A Delsarte–Yudin test of a cyclic code of length 6 and dimension 6 over GF(2) as a ground state of 1/r² on S⁵

N = 64 classical particles lie on the unit sphere in ℝ⁶, and r is the chord between two. The energy E sums 1/r² over all 2016 pairs, and E₀ is its minimum. The candidate is the sequences of length 6 over GF(2) that obey the linear recurrence with characteristic polynomial z⁶ + 1, with each symbol replaced by ±1 and the whole vector normalized.

Bounds are rounded outwards (lower ones down, upper ones up). Unlike other decimals, differences from a bound (also as percentages) use its printed value, and shares of the slack are rounded so that they add up.

Words that differ in w places have the inner product 1 − (1/3)w. The code is linear, and listing it gives each word's partners as 6 at w = 1, 15 at w = 2, 20 at w = 3, 15 at w = 4, 6 at w = 5, 1 at w = 6.

With t = x·y = 1 − r²/2, a pair has f(t) = 1/(2 − 2t). The zonal polynomials of S⁵ are P₁ = t, P₂ = (6t² − 1)/5, P₃ = (8t³ − 3t)/5, P₄ = (80t⁴ − 48t² + 3)/35, P₅ = (24t⁵ − 20t³ + 3t)/7, P₆ = (112t⁶ − 120t⁴ + 30t² − 1)/21, … Decimals are calculated from unrounded values, and then rounded.
t | partners n | f | P₂ | P₃ | P₄ | P₅
−1 | 1 | 1/4 | 1 | −1 | 1 | −1
−2/3 | 6 | 3/10 | 1/3 | −2/27 | −41/567 | 62/567
−1/3 | 15 | 3/8 | −1/15 | 19/135 | −109/2835 | −29/567
0 | 20 | 1/2 | −1/5 | 0 | 3/35 | 0
1/3 | 15 | 3/4 | −1/15 | −19/135 | −109/2835 | 29/567
2/3 | 6 | 3/2 | 1/3 | 2/27 | −41/567 | −62/567
So E/N = ½ Σ n f = 1517/80. The candidate's structure factors S_k = 1 + Σ n P_k are S₁ = 0, S₂ = 0, S₃ = 0, S₄ = 320/189, S₅ = 0, S₆ = 8192/5103, so it's a 3-design. Any configuration's S_k are sums of squares, and for h = Σ c_k P_k,
2E/N = 64c₀ − h(1) + Σ n (f − h) + Σ_(k≥1) c_k S_k.
A bound needs h ≤ f and c₁, c₂, … ≥ 0.

In an ideal 5-design, the 63 partners would have Σt = −1, Σt² = 29/3, Σt³ = −1, Σt⁴ = 3, Σt⁵ = −1. Gauss quadrature puts them at the roots of 296t³ + 120t² − 81t − 15, that is at −0.6944, −0.1619, 0.4509, with weights 8.79, 31.57, 22.65. Let h touch f nearby. The divided differences of f at −2/3, −2/3, −1/5, −1/5, 1/2, 1/2 are
order 0: 3/10, 3/10, 5/12, 5/12, 1, 1
order 1: 9/50, 1/4, 25/72, 5/6, 2
order 2: 3/20, 5/24, 25/36, 5/3
order 3: 1/8, 5/12, 25/18
order 4: 1/4, 5/6
order 5: 1/2
Newton's products expand as
t + 2/3 = 2/3 + P₁
(t + 2/3)² = 11/18 + (4/3) P₁ + (5/6) P₂
(t + 2/3)²(t + 1/5) = 31/90 + (391/360) P₁ + (23/18) P₂ + (5/8) P₃
(t + 2/3)²(t + 1/5)² = 2699/10800 + (793/900) P₁ + (182/135) P₂ + (13/12) P₃ + (7/16) P₄
(t + 2/3)²(t + 1/5)²(t − 1/2) = 473/21600 + (527/3600) P₁ + (52/135) P₂ + (443/720) P₃ + (259/480) P₄ + (7/24) P₅
So h = 424/675 + (11653/14400) P₁ + (1759/2160) P₂ + (1891/2880) P₃ + (91/240) P₄ + (7/48) P₅. The slack f − h = (1/2)(t + 2/3)²(t + 1/5)²(t − 1/2)²/(1 − t) is nonnegative on [−1, 1). Hence E₀/N ≥ (64c₀ − h(1))/2 = (64 × 424/675 − 103/30)/2, and
18.384 ≤ E₀/N ≤ 18.963.

These bounds differ by 0.579, which is 28% of the 2.04 saved over random positions. Of the slack, 3.5% comes from t = −1, 0.7% from t = −1/3, 3.8% from t = 0, 7.7% from t = 1/3, 28.8% from t = 2/3 and 55.5% from S₄. The candidate is not a ground state: numerical descent reaches a verified E/N ≤ 18.439, which is below the candidate's E/N by 0.524, or 91% of the gap. So 18.384 ≤ E₀/N ≤ 18.439.

Lower degrees give 15.5 (degree 1, contacts at −0.016), 16.8 (degree 2, contacts at −1, 0.14), 18.04 (degree 3, contacts at −0.436, 0.349) and 18.29 (degree 4, contacts at −1, −0.305, 0.41).